Consistent marginals for a spin-½ chain with XX and XZ terms

Each site n ∈ ℤ has a spin ½, with Pauli matrices Xₙ, Yₙ, Zₙ, and

H = Σₙ [XₙXₙ₊₁ − XₙZₙ₊₁].

Bound the ground-state energy per site, e, by requiring a cluster's density matrix to look translation invariant.

Gaps and percentages come from the printed, rounded numbers, unless stated otherwise.

On sites 1…5, sharing each term equally among its copies gives

K = (1/4) (X₁X₂ + X₂X₃ + X₃X₄ + X₄X₅) − (1/4) (X₁Z₂ + X₂Z₃ + X₃Z₄ + X₄Z₅),

whose translates add up to H. The lowest of the 32 levels of K is −1.26179. So e ≥ −1.26179 (bounds are verified and rounded outwards). Averaged over translations, the true state has the same reduced density matrix (marginal) on sites 1…4 and on 2…5, and minimizing ⟨K⟩ under that condition raises the bound to −1.21677. To see what matters, each row below requires one more operator to have the same mean on all its copies in the cluster. Each was picked for its gain and simplicity, from up to 13 tried at that step.

operator | copies' means in the previous optimal density matrix | e ≥ | part of the full gain so far | lost if only this row is dropped (from unrounded values)
XₙXₙ₊₁ | −0.91, −0.82, −0.85, −0.66 | −1.22046 | 92% | 5%
ZₙZₙ₊₁ | 0.00, −0.01, −0.07, −0.18 | −1.21958 | 94% | 7%
XₙZₙ₊₁ | 0.412, 0.370, 0.374, 0.416 | −1.21832 | 97% | 6%
ZₙXₙ₊₁ | −0.02, 0.35, 0.37, 0.40 | −1.21677 | 100% | 3%

The multipliers of these conditions add terms that cancel between translates. Rounded, they give the certificate

K′ = −0.015 X₁X₂ + 0.465 X₂X₃ + 0.465 X₃X₄ + 0.085 X₄X₅ − 0.165 X₁Z₂ − 0.385 X₂Z₃ − 0.38 X₃Z₄ − 0.07 X₄Z₅ + 0.015 Z₁Z₂ + 0.035 Z₂Z₃ + 0.035 Z₃Z₄ − 0.085 Z₄Z₅ − 0.05 Z₂X₃ − 0.045 Z₃X₄ + 0.095 Z₄X₅.

The lowest of the 32 levels of K′ is −1.21726. So e ≥ −1.21726. The last row's −1.21677 uses the multipliers before rounding, in a separate certificate.

Matrix-product states of bond dimension χ give e ≤ −1.215990 (χ = 2) and −1.216006 (χ = 4 to 32). The best product state found has −1.207107, so the correlation energy is about 0.008899. The table's three lower bounds impose no condition, equal means for the terms of H, and equal marginals. The gap from the third to −1.216006 is given relative to the correlation energy.

cluster | states | no condition | terms of H | marginals | gap | time
1, 2 | 4 | −1.415 | −1.415 | −1.415 | 22× | 0.01 s
1, 2, 3 | 8 | −1.307 | −1.2248 | −1.2248 | 99% | 0.01 s
1…4 | 16 | −1.278 | −1.2248 | −1.2248 | 99% | 0.02 s
1…5 | 32 | −1.26179 | −1.2201 | −1.21677 | 8.6% | 0.03 s
1…6 | 64 | −1.253 | −1.2201 | −1.21677 | 8.6% | 0.1 s
1…7 | 128 | −1.247 | −1.2185 | −1.216088 | 0.92% | 3 s

Hence −1.216088 ≤ e ≤ −1.216006. The lower bound comes from the marginals on sites 1…7, by a separate certificate that is not printed. On sites 1…7, operators outside H close 97% of the gap left at −1.2185.

uncertified mean | optimum on 5 spins | on 7 | trial state
XₙXₙ₊₁ | −0.832 | −0.834 | −0.835
XₙZₙ₊₁ | 0.385 | 0.382 | 0.381
ZₙZₙ₊₁ | −0.062 | −0.071 | −0.072
ZₙXₙ₊₁ | 0.385 | 0.382 | 0.381

The optimum has entropy 1.00 bits on sites 1…5 but 1.03 on 1…4, a drop that no translation-invariant state can have. On 1…7 the drop is 0.030 bits.

With coefficient g on O = XₙZₙ₊₁, equal marginals within sites 1…6 and freshly optimized trial states with χ ≤ 16 give:

g | e ≥ | e ≤ | product state | gap | ⟨O⟩ at the optimum | in the trial state
−0.25 | −1.015447 | −1.015446 | −1.015388 | 1.7% | 0.122 | 0.122
−0.5 | −1.059863 | −1.059839 | −1.059017 | 2.9% | 0.230 | 0.230
−1 | −1.21677 | −1.216006 | −1.207107 | 8.6% | 0.385 | 0.381
−1.5 | −1.4343 | −1.4302 | −1.4014 | 14% | 0.477 | 0.468
−2 | −1.689 | −1.677 | −1.618 | 20% | 0.534 | 0.517